Proving Temple's hypothesis for ¹A₁, ³A₁ and ³B₂ in HeH₅⁵⁺ (regular hexagon, R = 2 bohr)

Two electrons move in the continuum around fixed nuclei: He, H(1), H(2), H(3), H(4) and H(5) go round a regular hexagon of side R, where R = 2. In atomic units Ĥ = h₁ + h₂ + 1/r₁₂, with h = −∇²/2 − 2/r_He − 1/r_H(1) − 1/r_H(2) − 1/r_H(3) − 1/r_H(4) − 1/r_H(5). Energies omit the nuclear repulsion, 4·1/2 + 2·2/2 + 4·1/3.464 + 2·2/3.464 + 2·1/4 + 2/4 ≈ 7.309. The point group is C2v, with He at (0, 0, 1.71), H(1) at (0, 1.73, 0.71), H(2) at (0, 1.73, −1.29) and H(3) at (0, 0, −2.29) and the others placed by symmetry. In each of the sectors ¹A₁ (totally symmetric), ³A₁ and ³B₂ (transforming like y), the levels are E₀ ≤ E₁ ≤ …, with each multiplet counted once. How much repulsion must a bound on E₁ keep for Temple's inequality to bound E₀?

Bounds are rounded outwards (lower ones and ρ down, upper ones up). Gaps and widths come from the printed numbers, and the gaps are rounded up.

For a normalized ψ of K symmetrized correlated Gaussians, λ = ⟨Ĥ⟩ is an upper bound and r = (Ĥ − λ)ψ is the residual. If λ < ρ ≤ E₁, then (Ĥ − E₀)(Ĥ − ρ) ≥ 0, which gives Temple's E₀ ≥ λ − ‖r‖²/(ρ − λ). Even with half its kinetic energy, h is certified to stay above −7.5. So with T the electrons' kinetic energy and any s > 0, Ĥ + c ≥ (T + s)/2 for c = 15 + s/2. Dividing the product by Ĥ + c discounts the residual's short wavelengths, and gives the weighted bound E₀ ≥ λ − μ(ρ + c)/(ρ − λ) for a certified μ ≥ 2⟨r|(T + s)⁻¹|r⟩. Both norms are rounded up far enough to cover the rounding of λ.

The states of h below −1.21 are counted by the eigenvalues above 1 of its Birman–Schwinger kernel. Expanding that in 1710 Sturmians, with a bound on the rest, shows that eigenvalue number 24 is at most 0.992, so there are only 23: 10×a₁ + 6×b₂ + 5×b₁ + 2×a₂. Gaussian orbitals |i⟩ approximate those, and 2×a₁ more allow for correlation. Bounds on their residuals prove h ≥ Σ eᵢ|i⟩⟨i| − 1.21(1 − P), where P projects on all 25. These are the main ones used below, with their radius about the centre of charge, their mean inverse distance from each kind of centre (which shows where they sit) and their e:

orbital | √⟨r²⟩ | ⟨1/r_He⟩ | ⟨1/r_H(1)⟩ | ⟨1/r_H(2)⟩ | ⟨1/r_H(3)⟩ | e
1a₁ | 1.81 | 1.93 | 0.53 | 0.30 | 0.26 | −3.869
2a₁ | 1.94 | 0.49 | 0.49 | 0.58 | 0.59 | −2.931
1b₂ | 2.07 | 0.48 | 0.71 | 0.49 | 0.34 | −2.786
3a₁ | 2.26 | 0.51 | 0.56 | 0.45 | 0.74 | −2.492
2b₂ | 2.4 | 0.41 | 0.48 | 0.66 | 0.44 | −2.314
4a₁ | 2.4 | 0.50 | 0.49 | 0.45 | 0.35 | −2.078
5a₁ | 2.7 | 0.40 | 0.43 | 0.56 | 0.71 | −1.933
6a₁ | 3.0 | 0.52 | 0.39 | 0.29 | 0.32 | −1.745
3b₂ | 2.9 | 0.50 | 0.45 | 0.37 | 0.34 | −1.635
8a₁ | 3.3 | 0.43 | 0.33 | 0.36 | 0.36 | −1.396
5b₂ | 3.8 | 0.29 | 0.34 | 0.32 | 0.30 | −1.287

Without repulsion a configuration has its bare energy, the sum of its e. A state with an electron outside P is only known to lie above −3.869 − 1.21 = −5.079, a ceiling on every bound from these orbitals. Bazley's projection restores part of the repulsion: by Cauchy–Schwarz, 1/r₁₂ is at least the operator that is (Q r₁₂ Q)⁻¹ on a set Q of configurations and 0 elsewhere, so that replacement lowers every level. A bound is set either by an eigenvalue of the matrix inside Q or by something left outside. Q starts from the lowest two configurations. Each later step adds the lowest one outside if that holds the bound down, and otherwise the one that gains most at that step. The first few give a certificate: with their bare energies D on a diagonal and a rounded matrix M ≥ Q r₁₂ Q, completing squares in D + M⁻¹ − x leaves as many negative ones as there are eigenvalues below x. That is done with the exact M⁻¹ and shown rounded, without terms under 0.0005, and rounding M and x can leave it a little below the table's row for the same configurations. The conclusions use each table's last row, and not these short certificates. Each table also shows how far below λ the two bounds on E₀ fall with that ρ, rounded up.

¹A₁ has 12·13/2 (a₁⊗a₁) + 6·7/2 (b₂⊗b₂) + 5·6/2 (b₁⊗b₁) + 2·3/2 (a₂⊗a₂) = 117 configurations. With K = 256 (110 s), λ = −6.724121, ‖r‖² = 0.0877, s = 5, c = 17.5 and μ = 8.73×10⁻⁶.

added to Q | its bare energy | ρ set by | ρ | ρ − λ | Temple gap | weighted gap
nothing |  | 1a₁ 2a₁ | −6.800 | −0.075879 | no bound | no bound
(1a₁)² | −3.869 − 3.869 = −7.738 | 1a₁ 2a₁ | −6.800 | −0.075879 | no bound | no bound
1a₁ 2a₁ | −3.869 − 2.931 = −6.800 | Q's matrix | −6.403 | 0.321121 | 0.274 | 0.000302
1a₁ 4a₁ | −3.869 − 2.078 = −5.947 | Q's matrix | −6.398 | 0.326121 | 0.269 | 0.000298
1a₁ 3a₁ | −3.869 − 2.492 = −6.361 | Q's matrix | −6.394 | 0.330121 | 0.266 | 0.000294
1a₁ 8a₁ | −3.869 − 1.396 = −5.265 | Q's matrix | −6.393 | 0.331121 | 0.265 | 0.000293
1a₁ 6a₁ | −3.869 − 1.745 = −5.614 | Q's matrix | −6.392 | 0.332121 | 0.265 | 0.000292
all 117 |  | Q's matrix | −6.381 | 0.343121 | 0.256 | 0.000283

In this order it takes two configurations to lift ρ above λ. For the first three, with x = −6.399:

rows of M | rows of M⁻¹, to four decimals | diagonal of D + M⁻¹ − x
1.153  −0.309  0.067 | 0.8942  0.0994  −0.0054 | −0.4448
−0.309  2.756  −0.465 | 0.0994  0.3854  0.0678 | −0.0156
0.067  −0.465  2.545 | −0.0054  0.0678  0.4055 | 0.8575

The quadratic form is about 0.857(v₃ − 0.006v₁ + 0.079v₂)² − 0.445(v₁ − 0.224v₂)² + 0.0014v₂². Outside Q nothing is below 1a₁ 3a₁ at −6.361, so E₁ ≥ −6.399, against the table's −6.398.

³A₁ has 12·11/2 (a₁⊗a₁) + 6·5/2 (b₂⊗b₂) + 5·4/2 (b₁⊗b₁) + 2·1/2 (a₂⊗a₂) = 92 configurations. With K = 256 (110 s), λ = −6.422597, ‖r‖² = 0.0866, s = 5, c = 17.5 and μ = 1.53×10⁻⁵.

added to Q | its bare energy | ρ set by | ρ | ρ − λ | Temple gap | weighted gap
nothing |  | 1a₁ 3a₁ | −6.361 | 0.061597 | 1.41 | 0.002767
1a₁ 2a₁ | −3.869 − 2.931 = −6.800 | 1a₁ 3a₁ | −6.361 | 0.061597 | 1.41 | 0.002767
1a₁ 3a₁ | −3.869 − 2.492 = −6.361 | Q's matrix | −5.997 | 0.425597 | 0.204 | 0.000414
1a₁ 5a₁ | −3.869 − 1.933 = −5.802 | Q's matrix | −5.993 | 0.429597 | 0.202 | 0.000410
1a₁ 8a₁ | −3.869 − 1.396 = −5.265 | Q's matrix | −5.988 | 0.434597 | 0.200 | 0.000406
1a₁ 6a₁ | −3.869 − 1.745 = −5.614 | Q's matrix | −5.987 | 0.435597 | 0.199 | 0.000405
3a₁ 4a₁ | −2.492 − 2.078 = −4.570 | Q's matrix | −5.986 | 0.436597 | 0.199 | 0.000404
all 92 |  | Q's matrix | −5.980 | 0.442597 | 0.196 | 0.000399

Dropping the repulsion already gives ρ > λ. For the first three, with x = −5.994:

rows of M | rows of M⁻¹, to four decimals | diagonal of D + M⁻¹ − x
2.90  −0.64  −0.03 | 0.3627  0.0804  0.0162 | −0.4433
−0.64  3.00  −0.55 | 0.0804  0.3613  0.0592 | −0.0057
−0.03  −0.55  3.40 | 0.0162  0.0592  0.3038 | 0.4958

The quadratic form is about 0.496(v₃ + 0.033v₁ + 0.119v₂)² − 0.444(v₁ − 0.177v₂)² + 0.0011v₂². Outside Q nothing is below 1a₁ 4a₁ at −5.947, so E₁ ≥ −5.994, against the table's −5.993.

³B₂ has 12·6 (a₁⊗b₂) + 5·2 (b₁⊗a₂) = 82 configurations. With K = 256 (130 s), λ = −6.220858, ‖r‖² = 0.0820, s = 5, c = 17.5 and μ = 1.34×10⁻⁵.

added to Q | its bare energy | ρ set by | ρ | ρ − λ | Temple gap | weighted gap
nothing |  | 1a₁ 2b₂ | −6.183 | 0.037858 | 2.17 | 0.004006
1a₁ 1b₂ | −3.869 − 2.786 = −6.655 | 1a₁ 2b₂ | −6.183 | 0.037858 | 2.17 | 0.004006
1a₁ 2b₂ | −3.869 − 2.314 = −6.183 | Q's matrix | −5.831 | 0.389858 | 0.211 | 0.000402
1a₁ 3b₂ | −3.869 − 1.635 = −5.504 | Q's matrix | −5.824 | 0.396858 | 0.207 | 0.000395
1a₁ 5b₂ | −3.869 − 1.287 = −5.156 | Q's matrix | −5.821 | 0.399858 | 0.206 | 0.000392
1b₂ 5a₁ | −2.786 − 1.933 = −4.719 | Q's matrix | −5.820 | 0.400858 | 0.205 | 0.000391
1b₂ 3a₁ | −2.786 − 2.492 = −5.278 | Q's matrix | −5.819 | 0.401858 | 0.205 | 0.000390
all 82 |  | Q's matrix | −5.812 | 0.408858 | 0.201 | 0.000384

Dropping the repulsion already gives ρ > λ. For the first three, with x = −5.827:

rows of M | rows of M⁻¹, to four decimals | diagonal of D + M⁻¹ − x
2.54  −0.55  −0.01 | 0.4103  0.0763  0.0167 | −0.4177
−0.55  3.08  −0.57 | 0.0763  0.3513  0.0703 | −0.0047
−0.01  −0.57  2.86 | 0.0167  0.0703  0.3637 | 0.6867

The quadratic form is about 0.687(v₃ + 0.024v₁ + 0.102v₂)² − 0.418(v₁ − 0.179v₂)² + 0.0014v₂². Outside Q nothing is below 2a₁ 1b₂ at −5.717, so E₁ ≥ −5.827, against the table's −5.824.

Below, E₀ is enclosed by λ and the smallest gap. Separate Ritz calculations bound E₁ from above. The width of E₀'s enclosure is given relative to the ionization energy (the ion's ground energy, from a separate trial function, less this level's upper bound: −3.863 + 6.724 = 2.861 for ¹A₁, −3.863 + 6.422 = 2.559 for ³A₁, −3.863 + 6.220 = 2.357 for ³B₂).

sector | leading configurations of E₀ → E₁ (uncertified) | E₀ | width | E₁ | E₁ − E₀
¹A₁ | (1a₁)² (79%) → 1a₁ 2a₁ (68%) | [−6.724404, −6.724121] | 0.0099% | [−6.381, −6.330] | [0.343, 0.395]
³A₁ | 1a₁ 2a₁ (95%) → 1a₁ 3a₁ (92%) | [−6.422996, −6.422597] | 0.016% | [−5.98, −5.949] | [0.442, 0.474]
³B₂ | 1a₁ 1b₂ (94%) → 1a₁ 2b₂ (93%) | [−6.221242, −6.220858] | 0.016% | [−5.812, −5.780] | [0.408, 0.442]

The lowest triplet is ³A₁, as the same methods give ³B₂ ≥ −6.221242, ³B₁ ≥ −5.629 and ³A₂ ≥ −5.268.